Inner projections for two particles in a two-dimensional trap, with inverse-quartic repulsion

Two particles in ℝ² have H = ½(p₁² + p₂² + r₁² + r₂²) + V in oscillator units, with V = 300/r⁴ at distance r. E is the lowest level with relative angular momentum 5 (as for polarized fermions) and an unexcited centre of mass.

Bounds are rounded outwards (lower ones down, upper ones up). Gaps come from the printed numbers.

Write the state as f(r) times the free r⁵ exp(−r²/4). On f, H = 7 + K + V, and means ⟨…⟩ have the weight r¹¹ exp(−r²/2). Here Krᵏ = k rᵏ − k(k + 10) rᵏ⁻², so Kr = −11/r + r and Kr² = −24 + 2r². Its levels are 0, 2, 4, … ⟨Krᵏ⟩ = 0 and ⟨r⟩ = μ = (693/256)√(π/2) ≈ 3.392761 give ⟨r⁻¹⟩ = (1/11)μ, ⟨r²⟩ = 12, ⟨r³⟩ = 13μ, ⟨r⁴⟩ = 168, ⟨r⁵⟩ = 195μ, ⟨r⁶⟩ = 2688, ⟨r⁷⟩ = 3315μ and ⟨r⁸⟩ = 48384.

Schwarz's inequality gives V ≥ |g⟩⟨g|/⟨g²/V⟩ for any g. Choosing g = (K − ε)f makes this weaker repulsion solvable: it lifts as many of K's levels above ε as the quadratic form G = ⟨fg⟩ + ⟨g²/V⟩ has negative directions. Try f = 1, with Kf = 0 and 1/V = r⁴/300:
⟨r⁴f²⟩ = ⟨r⁴⟩ = 168.
So G = (14/25)ε² − ε, negative from 0 to 1.786. Hence E − 7 ≥ 1.785.

At ε = 1.878, one level must be lifted:
f = 1 − 1.7r + 0.65r²
g = 18.7/r − 17.478 + 1.4926r + 0.0793r²
⟨fg⟩ ≈ ⟨18.7/r − 49.268 + 43.3602r − 13.81882r² + 0.83538r³ + 0.051545r⁴⟩ ≈ −16.7106
⟨g²/V⟩ ≈ ⟨1.165633r² − 2.178924r³ + 1.204346r⁴ − 0.1640317r⁵ − 0.001813853r⁶ + 0.0007890879r⁷ + 0.00002096163r⁸⟩ ≈ 16.7063.
G ≈ −0.0043 < 0, so E − 7 ≥ 1.878. Bazley's projection on 1, 2, 4, 8 and 16 of K's eigenfunctions gives 1.785, 1.866, 1.8768, 1.879570 and 1.87959262.

Building f from the first n of 1, r, r², …, with Rayleigh–Ritz in the same, encloses E − 7. Gaps are relative to V's shift of this level, about 1.88.
n | lower | upper | gap | time
2 | 1.81 | 2.01 | 11% | 8 ms
3 | 1.8783 | 1.8800 | 0.090% | 10 ms
4 | 1.87950 | 1.87988 | 0.020% | 10 ms
6 | 1.879559 | 1.879607 | 0.0026% | 20 ms
8 | 1.8795927 | 1.8795947 | 0.00011% | 30 ms
12 | 1.879593324 | 1.879593359 | 1.9×10⁻⁶% | 60 ms
So 8.879593324 ≤ E ≤ 8.879593359.